Eight bosons on Haldane's sphere at 2l = 13 with Gaussian repulsion

N = 8 bosons share the 14 orbitals of one Landau level on a sphere, a finite shell with l = 13/2. That is one flux quantum below the value 2l = 2 N − 2 of Laughlin's ν = 1/2 state. With n_m the number of pairs of angular momentum 2l − m (m even), and Haldane's pseudopotentials V_m as coefficients,
H = 0.846 n₀ + 0.622 n₂ + 0.477 n₄ + 0.382 n₆ + 0.321 n₈ + 0.283 n₁₀ + 0.264 n₁₂.
These are the rounded values for exp(−r²/18) in the n = 0 Landau level, with r the chord in magnetic lengths ℓ and radius √(13/2). There is no neutralizing background. Bound the ground-state energy E.

Bounds are rounded outwards (lower ones down, upper ones up), and the certificate's constant down. Gaps come from the printed numbers.

The 7 numbers n_m ≥ 0 sum to 28. Spread evenly over the pair states they give 15.532, the mean energy of all 203,490 states. The occupations 20010000300002 of the L_z orbitals give E ≤ 14.200. An unrestricted condensate (0.4 s) gives E ≤ 14.817. The best vector in 5,744 occupation states (0.5 s) gives E ≤ 13.379. Gaps to the best upper bound are given as shares of the 2.153 gained below that mean.

Minimizing ⟨H⟩ over mean n_m, under conditions that every state obeys, bounds E from below. The rank-k density multipole has the square G_k = 8 + 2 Σ R_k(m) n_m ≥ 0, where the 6j symbol in R_k(m) = 14(−1)^m{13/2 13/2 13−m; 13/2 13/2 k} makes it a polynomial in x = (13 − m)(14 − m)/97.5 − 1: R₁ = x, R₂ = (195 x² + 2 x − 65)/128.
With G₁ alone, the minimum 12.853 has n₄ = 386/17 and n₆ = 90/17, where R₁ ≈ −0.077, −0.426 and G₁ = 0. Dually, with rounded multipliers, every V_m ≥ 0.4979 + 0.2724 R₁, and Σ R_k n_m ≥ −4, so E ≥ 28·0.4979 − 4·0.2724 ≥ 12.851.
With G₁ and G₂ alone, the minimum 13.269 has n₂ = 734/91, n₄ ≈ 14.04 and n₁₂ ≈ 5.90, where R₂ ≈ −0.312, −0.500, 0.938 and G₁ = G₂ = 0. Dually, again with rounded multipliers, every V_m ≥ 0.5259 + 0.3149 R₁ + 0.0495 R₂, so E ≥ 28·0.5259 − 4·0.3644 ≥ 13.267.
With G₁, …, G₃ alone, the minimum 13.284 has n₂ ≈ 10.53, n₄ ≈ 6.75, n₆ ≈ 4.85 and n₁₀ ≈ 5.87, where R₃ ≈ −0.450, 0.093, 0.455, −0.356 and G₁ = G₂ = G₃ = 0.
Each row gives the bound, and the multipole that its minimum violates most, both from unrounded n_m.
conditions | E ≥ | gap | worst multipole | time
G_k, k ≤ 1 | 12.853 | 24% | G₂ = −17 | <1 ms
G_k, k ≤ 2 | 13.269 | 5.1% | G₃ = −7.0 | <1 ms
G_k, k ≤ 3 | 13.284 | 4.4% | all ≥ 0 | <1 ms
Onsager's choice, subtracting the potential's own multipole expansion, gives 13.267 (gap 5.2%).

A rounded certificate for the full linear program subtracts
0.159 G₁ + 0.027 G₂ + 0.002 G₃
from H, leaving the constant −1.50400 and pair energies ≥ 0.52809. So E ≥ 28·0.52809 − 1.50400 ≥ 13.282. The best trial state's excess of 0.097 over that sits, by unrounded values, in G₂ (66%), G₃ (18%) and n₀ (11%), with the other 5% in smaller terms. The unrounded certificate, which isn't printed, proves the stronger 13.284.

In all, 13.284 ≤ E ≤ 13.379, with the lower bound from the unrounded certificate.

The mean n_m at each optimum, and the structure factor from all the unrounded n_m (uncertified):
m | x | spread evenly | linear program | best trial
0 | 0.87 | 7.20 | 0 | 1.92
2 | 0.35 | 6.13 | 10.53 | 6.88
4 | −0.08 | 5.07 | 6.75 | 6.96
6 | −0.43 | 4.00 | 4.85 | 5.93
8 | −0.69 | 2.93 | 0 | 3.14
10 | −0.88 | 1.87 | 5.87 | 2.31
12 | −0.98 | 0.80 | 0 | 0.86
G_k/8 for k = 1, …, 12, linear program: 0, 0, 0, 1.27, 1.60, 1.24, 2.55, 1.05, 1.82, 2.13, 0.84, 1.68.
Best trial: 0.00, 0.29, 1.05, 1.25, 1.23, 1.42, 1.56, 1.46, 1.62, 1.74, 1.62, 1.58.

Adding ⟨H⟩ ≤ 13.379 and extremizing each quantity proves that every ground state has ⟨n₀⟩ ≤ 4.57, ⟨n₂⟩ ≤ 13.89, 2.52 ≤ ⟨G₁₀⟩ ≤ 21.93 and G₁ ≤ 0.592. As L(L + 1) = 48.75 G₁, its angular momentum is L ≤ 4, out of a possible 52.